A particle in a wavy disc with the harmonics 1, 3 and 4

A hard wall follows (1.5ρ cos t, ρ sin t), with ρ = 1 + 0.2 cos t + 0.05 cos 3t + 0.05 cos 4t. Bound the lowest eigenvalue λ of the continuum −∇² inside.

Bounds, including those on the sums u and v, are rounded outwards (lower ones down, upper ones up). Percentages come from the printed bounds.

The area is 1.53375π, so Faber–Krahn gives λ ≥ 3.770. In polar coordinates, these two sums solve −∇²ψ = k²ψ exactly, for k = 2 and 2.07:

u = J₀(2r) + 0.35 J₁(2r) cos θ + 0.5 J₂(2r) cos 2θ + 0.38 J₃(2r) cos 3θ + 0.75 J₄(2r) cos 4θ
v = J₀(2.07r) + 0.35 J₁(2.07r) cos θ + 0.39 J₂(2.07r) cos 2θ + 0.35 J₃(2.07r) cos 3θ + 0.43 J₄(2.07r) cos 4θ

Along the part of the wall that symmetry doesn't repeat, with each term rounded to three decimals and left out if that gives zero:

t | r, θ | u on the wall | v on the wall
0° | 1.950, 0.0° | −0.402 − 0.010 + 0.194 + 0.162 + 0.200 = 0.144 | −0.394 − 0.028 + 0.138 + 0.151 + 0.123 = −0.010
15° | 1.845, 10.1° | −0.399 + 0.020 + 0.202 + 0.134 + 0.133 = 0.090 | −0.403 + 0.002 + 0.148 + 0.127 + 0.083 = −0.043
30° | 1.598, 21.1° | −0.319 + 0.086 + 0.179 + 0.059 + 0.012 = 0.017 | −0.346 + 0.071 + 0.138 + 0.057 + 0.008 = −0.072
45° | 1.346, 33.7° | −0.139 + 0.129 + 0.090 − 0.018 − 0.050 = 0.012 | −0.180 + 0.121 + 0.072 − 0.018 − 0.032 = −0.037
60° | 1.174, 49.1° | 0.030 + 0.122 − 0.030 − 0.060 − 0.043 = 0.019 | −0.013 + 0.118 − 0.024 − 0.060 − 0.028 = −0.007
75° | 1.084, 68.1° | 0.128 + 0.073 − 0.140 − 0.054 + 0.001 = 0.008 | 0.086 + 0.072 − 0.114 − 0.054 + 0.001 = −0.009
90° | 1.050, 90.0° | 0.167 − 0.187 + 0.030 = 0.010 | 0.125 − 0.152 + 0.020 = −0.007
105° | 1.050, 111.9° | 0.167 − 0.074 − 0.135 + 0.050 + 0.001 = 0.009 | 0.125 − 0.073 − 0.110 + 0.050 + 0.001 = −0.007
120° | 1.060, 130.9° | 0.156 − 0.130 − 0.027 + 0.048 − 0.030 = 0.017 | 0.114 − 0.128 − 0.022 + 0.047 − 0.019 = −0.008
135° | 1.076, 146.3° | 0.137 − 0.164 + 0.074 + 0.011 − 0.023 = 0.035 | 0.095 − 0.161 + 0.060 + 0.011 − 0.015 = −0.010
150° | 1.116, 158.9° | 0.093 − 0.180 + 0.149 − 0.029 + 0.004 = 0.037 | 0.050 − 0.176 + 0.120 − 0.029 + 0.002 = −0.033
165° | 1.172, 169.9° | 0.032 − 0.183 + 0.198 − 0.062 + 0.034 = 0.019 | −0.011 − 0.177 + 0.159 − 0.061 + 0.022 = −0.068
180° | 1.200, 180.0° | 0.003 − 0.182 + 0.215 − 0.075 + 0.048 = 0.009 | −0.040 − 0.175 + 0.173 − 0.075 + 0.031 = −0.086

A fine grid with a bound on the second derivative proves u ≥ 0.0072 and v ≤ −0.0057 on the whole wall. As v(0) = 1, a nodal domain of v lies inside, so λ ≤ 2.07² = 4.2849. If u were negative somewhere inside, that nodal domain would have the level 2², and so by Faber–Krahn an area of at least 1.445π. For r ≤ 0.3, |Jₘ(x)| ≤ (x/2)ᵐ/m! gives u ≥ J₀(0.6) − 0.130 > 0. The remaining area 1.44375π is too small. So u is positive, and by Barta λ ≥ 2² = 4. Linear programs for the coefficients, which must leave a margin for the gaps in the grid, give:

highest order | lower | upper | gap/upper | time
0 | 1.52 | 5.28 | 71% | 0.2 s
1 | 2.21 | 5.25 | 58% | 0.4 s
2 | 3.33 | 4.63 | 28% | 0.4 s
4 | 4.04 | 4.24 | 4.7% | 0.7 s
7 | 4.105 | 4.156 | 1.2% | 1.1 s
11 | 4.123 | 4.138 | 0.36% | 1.6 s
17 | 4.1275 | 4.1331 | 0.14% | 2.1 s

The best lower bound, 4.1275, beats Faber–Krahn by 9.5%.